Weighted Anderson clusters for a spin-½ Heisenberg strip with four sites, one triangle and one hexagon per cell

Each cell n ∈ ℤ has spins aₙ, bₙ, cₙ and dₙ of length ½ (ħ = 1), and

H = Σₙ [aₙ·bₙ + bₙ·dₙ + aₙ·dₙ + bₙ·bₙ₊₁ + cₙ·aₙ₊₁ + dₙ·cₙ₊₁].

Bound the ground-state energy per cell, e, by sharing each coupling among its copies in a finite cluster, equally and then optimally.

Gaps come from the printed, rounded bounds.

If the translates of K add up to H, then e is at least K's lowest level. All bounds are verified and rounded outwards. On the consecutive sites d₁, a₂, b₂, c₂, d₂, a₃, b₃ (written d₁…b₃), equal shares give

K = (1/2) (a₂·b₂ + a₃·b₃) + b₂·d₂ + a₂·d₂ + b₂·b₃ + c₂·a₃ + d₁·c₂.

The sectors of K begin at −2.5804 for total spin ½ (14 multiplets), −1.854 for 3/2 (14), −0.317 for 5/2 (6) and 1.5 for 7/2 (1). So e ≥ −2.581.

The lowest multiplet has ⟨a₂·b₂⟩ = 0.14 and ⟨a₃·b₃⟩ = −0.19. To first order, moving part of a positive coupling to a copy with a higher mean raises the level. Optimizing and rounding gives

K = a₂·b₂ + b₂·d₂ + a₂·d₂ + b₂·b₃ + c₂·a₃ + d₁·c₂.

The sectors of K begin at −2.5 for total spin ½, −2 for 3/2, −0.5 for 5/2 and 1.5 for 7/2. So e ≥ −2.5.

Matrix-product states of bond dimension χ give e ≤ −1.382 (χ = 2), −1.693 (χ = 4), −1.801 (χ = 8), −1.835 (χ = 16), −1.857 (χ = 32) and −1.864 (χ = 48). For 12 of the 27 clusters tried, picked by their results, the table has the lower bound with equal shares, that level's total spin, and the bound with optimized shares. A gap is the distance to −1.864 as a fraction of |e| ≈ 1.864.

cluster | spins | states | equal shares | total spin | gap | optimized | gap | time
d₁…b₃ | 7 | 128 | −2.581 | ½ | 38% | −2.5 | 34% | 0.04 s
b₁…a₃ | 8 | 256 | −2.446 | 1 | 31% | −2.394 | 28% | 0.05 s
b₁…b₃ | 9 | 512 | −2.501 | ½ | 34% | −2.162 | 16% | 0.1 s
a₁…b₃ | 10 | 1024 | −2.236 | 0 | 20% | −2.068 | 11% | 0.1 s
b₁…c₃ | 10 | 1024 | −2.427 | 0 | 30% | −2.112 | 13% | 0.2 s
c₁…d₃ | 10 | 1024 | −2.417 | 0 | 30% | −2.292 | 23% | 0.1 s
d₁…a₄ | 10 | 1024 | −2.378 | 0 | 28% | −2.292 | 23% | 0.2 s
d₁…b₄ | 11 | 2048 | −2.220 | ½ | 19% | −2.061 | 11% | 0.2 s
a₁…d₃ | 12 | 4096 | −2.237 | 0 | 20% | −2.013 | 8.0% | 0.3 s
b₁…b₄ | 13 | 8192 | −2.240 | ½ | 20% | −2.003 | 7.5% | 1 s
a₁…a₄ | 13 | 8192 | −2.120 | ½ | 14% | −2.003 | 7.5% | 0.7 s
a₁…b₄ | 14 | 16384 | −2.168 | 0 | 16% | −1.991 | 6.8% | 3 s

So −1.991 ≤ e ≤ −1.864. The lower bound comes from the row a₁…b₄, by a separate certificate that is not printed. Optimized, a₁…b₃ already beats the −2.120 of 13 spins with equal shares. The cluster c₁…d₃, which cuts b₁·d₁, a₁·d₁, b₁·b₂, d₀·c₁ on the left and b₃·b₄, c₃·a₄, d₃·c₄ on the right, leaves an optimized gap of 0.428, which is 2.1 times the 0.204 of a₁…b₃, which cuts b₀·b₁, c₀·a₁, d₀·c₁ on the left and b₃·d₃, a₃·d₃, b₃·b₄, d₂·c₃ on the right.

On a₁…b₄, the rounded shares below, listed from left to right, prove e ≥ −1.992. This cluster's −1.991 in the table above uses the shares before rounding. At the optimum, some state of the lowest level gives all copies of a term one mean. The means are uncertified.

term | copies' means at equal shares | new shares | common mean at the optimum | trial state
aₙ·bₙ | −0.46, −0.05, 0.11, −0.49 | 0.16, 0.4, 0.44, 0 | −0.106 | −0.151
bₙ·dₙ | 0.05, −0.26, −0.24 | 0.27, 0.39, 0.34 | −0.100 | −0.150
aₙ·dₙ | −0.25, −0.14, −0.58 | 0.23, 0.41, 0.36 | −0.385 | −0.272
bₙ·bₙ₊₁ | −0.45, −0.37, −0.44 | 0.26, 0.5, 0.24 | −0.451 | −0.374
cₙ·aₙ₊₁ | −0.72, −0.31, −0.35 | 0.13, 0.64, 0.23 | −0.474 | −0.459
dₙ·cₙ₊₁ | −0.62, −0.58 | 0.58, 0.42 | −0.473 | −0.459

Periodic rings have the uncertified energies per cell −1.8215 for 3 cells (above [−1.991, −1.864]) and −1.9556 for 4 (inside).

With coupling J on dₙ·cₙ₊₁, the cluster d₁…b₃ has these rounded best shares. The upper bounds use χ ≤ 16.

J | equal-share bound | shares of aₙ·bₙ | e ≥ | e ≤
0.25 | −2.328 | 1, 0 | −2.264 | −1.651
0.5 | −2.377 | 1, 0 | −2.309 | −1.675
1.5 | −2.877 | 1, 0 | −2.787 | −2.120
2 | −3.212 | 1, 0 | −3.117 | −2.462